Handy–Bessis bounds for the potential 5/r + 0.1r⁴ (five dimensions, ℓ = 0)

A particle in five dimensions has H = ½p² + V(r), with V = 5/r + 0.1r⁴ and ħ = m = 1. Its angular momentum is ℓ = 0. Bound the lowest level of this sector, E₀.

Bounds, including derived ones, are rounded outwards (lower ones down, upper ones up). Widths and widening factors come from the printed numbers.

The reduced radial function u obeys −0.5u″ + Uu = Eu, with U = r⁻² + 5r⁻¹ + 0.1r⁴, and vanishes at the origin like r². The lowest state has no node, so μₜ = ∫rᵗ Gu dr, with G = r², are the moments of a positive measure. For a test function Gh, (H − E)Gh = GR with
  R = −0.5h″ − 2r⁻¹h′ + (0.1r⁴ + 5r⁻¹ − E)h.
At E = E₀, ∫GRu dr = 0. Taking h = rᵗ gives
  0.1μₜ₊₄ − Eμₜ + 5μₜ₋₁ − 0.5t(t + 3)μₜ₋₂ = 0
With μ₀ = 1, in terms of E, μ₁, μ₋₁, μ₂ and μ₃,
  μ₄ = 10E − 50μ₋₁
  μ₅ = −50 + 10Eμ₁ + 20μ₋₁
  μ₆ = 50 − 50μ₁ + 10Eμ₂
  μ₇ = 90μ₁ − 50μ₂ + 10Eμ₃

Their Hankel matrix must be positive, also when weighted by r⁻¹. For instance,
  μ₂μ₄ − μ₃² = 10Eμ₂ − 50μ₂μ₋₁ − μ₃² ≥ 0
  μ₃μ₅ − μ₄² = −100E² − 50μ₃ + 1000Eμ₋₁ + 10Eμ₁μ₃ + 20μ₃μ₋₁ − 2500μ₋₁² ≥ 0
Where that fails, some h has R > 0, which the integral above forbids at E₀. At E = 4.6,
  h = r² − 7r + 12.6
  h′ = 2r − 7
  h″ = 2
  R = 0.1r⁶ − 0.7r⁵ + 1.26r⁴ − 4.6r² + 37.2r − 97.96 + 77r⁻¹
R is positive for r > 0, with minimum 0.25 at r ≈ 1.75. As h > 0 too, the local energy E + R/h exceeds E, and E₀ > 4.6 (Barta).
At E = 6,
  h = r⁴ − 10r³ + 35.5r² − 50.3r + 20.6
  h′ = 4r³ − 30r² + 71r − 50.3
  h″ = 12r² − 60r + 71
  R = 0.1r⁸ − r⁷ + 3.55r⁶ − 5.03r⁵ − 3.94r⁴ + 65r³ − 277r² + 569.3r − 552.6 + 203.6r⁻¹
R is positive for r > 0, with minimum 0.18 at r ≈ 2.34. Here h changes sign at r ≈ 0.672 and 2.78. Kept only where h < 0, so that hR < 0, the test function is a trial state of energy below E, so E₀ < 6.
The table has the best bounds found as more moments are used, each with an exactly checked h. Diagonalization guides the search for E. The interval's width is relative to the first excitation energy in this sector, E₁ − E₀ ≈ 2.81.

moments up to | matrix size | E₀ | width | seconds
r⁴ | 3 | ≥ 3.7 | — | 0.03
r⁶ | 4 | ≥ 4.8 | — | 0.03
r⁸ | 5 | [4.94, 5.79] | 0.30 | 0.04
r¹⁰ | 6 | [5.38, 5.78] | 0.14 | 0.05
r¹² | 7 | [5.38, 5.468] | 0.031 | 0.06
r¹⁴ | 8 | [5.442, 5.463] | 0.0075 | 0.06
r¹⁶ | 9 | [5.4452, 5.4495] | 0.0015 | 0.08
r²⁰ | 11 | [5.44797, 5.44816] | 6.8×10⁻⁵ | 0.1
r²⁴ | 13 | [5.4480721, 5.4480782] | 2.2×10⁻⁶ | 0.2
r²⁸ | 15 | [5.44807501, 5.44807522] | 7.5×10⁻⁸ | 0.2

With moments up to r¹²: leaving out the matrix weighted by r⁻¹ widens the interval to [5.23, 7.7], by a factor of 28. Any positive factor may multiply both the measure and the test function, which changes the recursion. With moments up to r¹², and factors scaled to the diagonalized state's size:

factor | E₀ | width
exp(−0.6r) | [5.411, 5.480] | 0.025
exp(−1.5r) | [5.428, 5.489] | 0.022
exp(−4r) | [5.401, 5.52] | 0.042
exp(−0.16r²) | [5.434, 5.463] | 0.010
exp(−0.4r²) | [5.4433, 5.4515] | 0.0029
exp(−r²) | [5.443, 5.4529] | 0.0035

With the factor exp(−0.4r²),
  R = −0.5h″ + (0.8r − 2r⁻¹)h′ + (0.1r⁴ − 0.32r² + 2 + 5r⁻¹ − E)h
  0.1μₜ₊₄ − 0.32μₜ₊₂ + [0.4(2t + 5) − E]μₜ + 5μₜ₋₁ − 0.5t(t + 3)μₜ₋₂ = 0
At E = 5.42,
  h = r⁶ − 27r⁴ + 47r³ + 20r² + 22r + 37
  h′ = 6r⁵ − 108r³ + 141r² + 40r + 22
  h″ = 30r⁴ − 324r² + 282r + 40
  R = 0.1r¹⁰ − 3.02r⁸ + 4.7r⁷ + 12.02r⁶ − 7.84r⁵ − 23.76r⁴ − 189.98r³ + 564.76r² − 380.64r − 116.54 + 141r⁻¹
R is positive for r > 0, with minimum 0.25 at r ≈ 1.09. Also h > 0, so E₀ > 5.42.
At E = 5.48,
  h = r⁶ − 13r⁵ + 62r⁴ − 133r³ + 142r² − 104.3r + 18.1
  h′ = 6r⁵ − 65r⁴ + 248r³ − 399r² + 284r − 104.3
  h″ = 30r⁴ − 260r³ + 744r² − 798r + 284
  R = 0.1r¹⁰ − 1.3r⁹ + 5.88r⁸ − 9.14r⁷ − 4.32r⁶ + 30.37r⁵ − 152.99r⁴ + 747.016r³ − 1805.752r² + 2186.524r − 1294.488 + 299.1r⁻¹
R is positive for r > 0, with minimum 0.12 at r ≈ 1.56. Here h changes sign at r ≈ 0.233 and 3.37, so E₀ < 5.48.

moments up to | E₀ with this factor | width | seconds
r⁴ | ≥ 4.7 | — | 0.02
r⁶ | [4.9, 5.88] | 0.35 | 0.04
r⁸ | [5.36, 5.64] | 0.10 | 0.04
r¹⁰ | [5.425, 5.471] | 0.016 | 0.05
r¹² | [5.4433, 5.4515] | 0.0029 | 0.06
r¹⁴ | [5.44766, 5.4491] | 5.1×10⁻⁴ | 0.08
r¹⁶ | [5.44790, 5.448120] | 7.8×10⁻⁵ | 0.09
r²⁰ | [5.4480708, 5.4480758] | 1.8×10⁻⁶ | 0.1
r²⁴ | [5.44807501, 5.44807513] | 4.3×10⁻⁸ | 0.2

Let E* be the lowest level for ℓ = 1. With test functions r³ exp(−0.4r²) h,
  R = −0.5h″ + (0.8r − 3r⁻¹)h′ + (0.1r⁴ − 0.32r² + 2.8 + 5r⁻¹ − E)h
  0.1μₜ₊₄ − 0.32μₜ₊₂ + [0.4(2t + 7) − E]μₜ + 5μₜ₋₁ − 0.5t(t + 5)μₜ₋₂ = 0
  μ₄ = −28 + 10E − 50μ₋₁ + 3.2μ₂
  μ₅ = −50 − 36μ₁ + 10Eμ₁ + 30μ₋₁ + 3.2μ₃
  μ₆ = −19.6 + 32E − 50μ₁ − 160μ₋₁ − 33.76μ₂ + 10Eμ₂
At E = 6.13,
  h = r⁴ − 7.4r³ + 17r² − 13r + 7.46
  h′ = 4r³ − 22.2r² + 34r − 13
  h″ = 12r² − 44.4r + 34
  R = 0.1r⁸ − 0.74r⁷ + 1.38r⁶ + 1.068r⁵ − 4.824r⁴ + 16.042r³ − 86.7972r² + 206.69r − 208.8418 + 76.3r⁻¹
R is positive for r > 0, with minimum 0.024 at r ≈ 2.04. Also h > 0, so E* > 6.13.
At E = 6.186,
  h = r⁶ − 12r⁵ + 54r⁴ − 114.9r³ + 133r² − 103.1r + 16.25
  h′ = 6r⁵ − 60r⁴ + 216r³ − 344.7r² + 266r − 103.1
  h″ = 30r⁴ − 240r³ + 648r² − 689.4r + 266
  R = 0.1r¹⁰ − 1.2r⁹ + 5.08r⁸ − 7.65r⁷ − 2.566r⁶ + 24.09r⁵ − 143.979r⁴ + 716.2834r³ − 1789.238r² + 2310.4166r − 1501.5225 + 390.55r⁻¹
R is positive for r > 0, with minimum 0.011 at r ≈ 1.65. Here h changes sign at r ≈ 0.202 and 3.68, so E* < 6.186.
Moments up to r²⁴ put E* in [6.17667254, 6.17667262], and E* − E₀ in [0.72859741, 0.72859761].